Free energy of the three-state Potts antiferromagnet on the kagome lattice with second neighbours

The infinite kagome lattice with second neighbours has sites A, B and C in each cell (x,y). The bonds are A–B, A–B(−1,0), A–B(0,−1), A–B(−1,1), A–C, A–C(−1,0), A–C(0,−1), A–C(1,−1), B–C, B–C(1,0), B–C(0,−1), B–C(1,−1) and their translates, where a bare letter means cell 0. Each site has one of the colours a, b, c, and δᵢⱼ is 1 for equal colours and 0 otherwise. The Boltzmann weight has a factor (4/5)^δᵢⱼ for each bond. Z sums these weights on a box of N sites with free boundaries. Bound p = lim (ln Z)/N, which is −βf per site.

Bounds are rounded outwards (lower ones down, upper ones up). Gaps and percentages come from the printed numbers.

The best product state found is uniform. By Gibbs–Bogoliubov, p is at least any state's entropy plus its mean log weight, here ln 3 + (4/3) ln(4/5), so p ≥ 0.8010.

Order the sites by y, then x, then letter, and write the weight as a product of one factor W per site, which depends on that site and on a few earlier ones, its shield. Summing over the last site turns its W into a number R(shield), and so on backwards, so each site multiplies Z by between min R and max R. Moving a positive factor from some sites in one W to their translates in another leaves p unchanged, and can make R more even. Each site is numbered 0, and its shield 1, 2, … is the first k of its list, but always includes those before the semicolon, with which it interacts.
A: C(−1,0), B(−1,0), C(1,−1), C(0,−1), B(0,−1); A(1,−1), C(2,−1), B(1,−1)
B: A, C(1,−1), A(1,−1), C(0,−1); C(2,−1), B(−1,0), B(1,−1), C(−1,0)
C: B, A, B(−1,0); C(−1,0), C(2,−1), C(1,−1), B(1,−1), C(−2,0)
Shield states are listed up to permuting the colours.

With nothing moved, only the sites that interact with site 0 matter.
A: W = (4/5)^(δ₀₁ + δ₀₂ + δ₀₃ + δ₀₄ + δ₀₅). The 41 sums run from R(aabbc) = 2×0.640 + 0.800 = 2.080 to R(aaaaa) = 0.328 + 2 = 2.328.
B: W = (4/5)^(δ₀₁ + δ₀₂ + δ₀₃ + δ₀₄), so R(aaaa) = 256/625 + 2 = 1506/625, R(aaab) = R(aaba) = R(abaa) = R(abbb) = 64/125 + 4/5 + 1 = 289/125, R(aabb) = R(abab) = R(abba) = 2×16/25 + 1 = 57/25, and otherwise R = 56/25.
C: W = (4/5)^(δ₀₁ + δ₀₂ + δ₀₃), so R(aaa) = 64/125 + 2 = 314/125, R(aab) = R(aba) = R(abb) = 16/25 + 4/5 + 1 = 61/25, R(abc) = 3×4/5 = 12/5.
Hence, rounding outwards, 2.080 × 56/25 × 12/5 ≤ e^(3p) ≤ 2.328 × 1506/625 × 314/125, and 0.804 ≤ p ≤ 0.882.

At k = 3, move factors from 2,4 of A to 0,2 of B; 1,2 of A to 0,1 of C; 4,5 of A to 0,1 of C; 1,2 of B to 0,3 of A; 1,4 of B to 0,4 of A; 3,4 of B to 0,1 of A and 2,3 of C to 0,2 of A.
A: W = (4/5)^(δ₀₁ + δ₀₂ + δ₀₃ + δ₀₄ + δ₀₅) · (32/33)^δ₂₄ · (55/56)^δ₁₂ · (51/52)^δ₄₅ · (54/53)^δ₀₃ · (48/47)^δ₀₄ · (50/49)^δ₀₁ · (34/33)^δ₀₂. The 41 sums run from R(aabac) = 0.524 + 0.776 + 0.762 = 2.062 to R(abaaa) = 0.427 + 0.808 + 0.981 = 2.216.
B: W = (4/5)^(δ₀₁ + δ₀₂ + δ₀₃ + δ₀₄) · (33/32)^δ₀₂ · (53/54)^δ₁₂ · (47/48)^δ₁₄ · (49/50)^δ₃₄, so R(aaaa) = 2.281, R(aaab) = 2.285, R(aaba) = 2.237, R(aabb) = 0.6348 + 0.6156 + 0.9619 ≈ 2.212, R(aabc) = 2.218, R(abaa) = 2.243, R(abab) = 0.640 + 0.660 + 1 = 2.300, R(abac) = 2.265, R(abba) = 2.252, R(abbb) = 2.281, R(abbc) = R(abcb) = 2.260, R(abca) = 2.218, R(abcc) = 2.220.
C: W = (4/5)^(δ₀₁ + δ₀₂ + δ₀₃) · (56/55)^δ₀₁ · (52/51)^δ₀₁ · (33/34)^δ₂₃, so R(aaa) = 0.5159 + 2×0.9706 ≈ 2.457, R(aab) = R(aba) = 0.664 + 0.800 + 1 = 2.464, R(abb) = 0.806 + 0.621 + 0.971 = 2.398, R(abc) = 0.831 + 2×0.800 = 2.431.
Hence, rounding outwards, 2.061 × 2.212 × 2.397 ≤ e^(3p) ≤ 2.216 × 2.300 × 2.465, and 0.797 ≤ p ≤ 0.844.

Next, arbitrary moved factors are optimized for each side separately, the lower one by a local search. The upper bound is then the Markov entropy decomposition, which replaces the entropy per site by that of a site given its shield. Gaps are relative to Δ = p − 0.8011, the gain over uniformly random states, which is 0.0194 at the midpoint of the best bounds.
k | shield states | p ≥ | p ≤ | gap/Δ | time
3 | 60 | 0.809 | 0.840 | 160% | 0.07 s
4 | 69 | 0.811 | 0.833 | 113% | 0.08 s
5 | 123 | 0.812 | 0.833 | 108% | 0.1 s
6 | 366 | 0.8162 | 0.8244 | 42% | 0.1 s
7 | 1,095 | 0.8192 | 0.8217 | 13% | 0.5 s
8 | 3,282 | 0.8198 | 0.8212 | 7.2% | 6 s

Adding C(2,−1) for A, B(1,−1) for B and B(1,−1) for C at k = 7 divides the gap by 3.3, while adding C(2,−1) for B and C(2,−1) for C at k = 5 removes 4.5% of it. The Bethe approximation, 0.8226, lies 7.2% of Δ above the best upper bound. At k = 6, the upper bound is 0.882 with nothing moved, no better with one-site factors, 0.8257 with pairs and 0.8244 with triples, as with all factors.

The local distribution that attains the k = 8 upper bound has, uncertified, ⟨δᵢⱼ⟩ = 0.290, against 0.333 in the product state. With the weight (4/5)^(δᵢⱼ) changed to w^(δᵢⱼ), the bounds on p are these.
w | product state ≥ | k = 6 ≥ | k = 6 ≤
1/2 | 0.174 | 0.288 | 0.373
2/3 | 0.557 | 0.602 | 0.631
3/4 | 0.715 | 0.739 | 0.753
4/5 | 0.801 | 0.8162 | 0.8244
5/6 | 0.855 | 0.8659 | 0.8714
7/8 | 0.920 | 0.9263 | 0.9293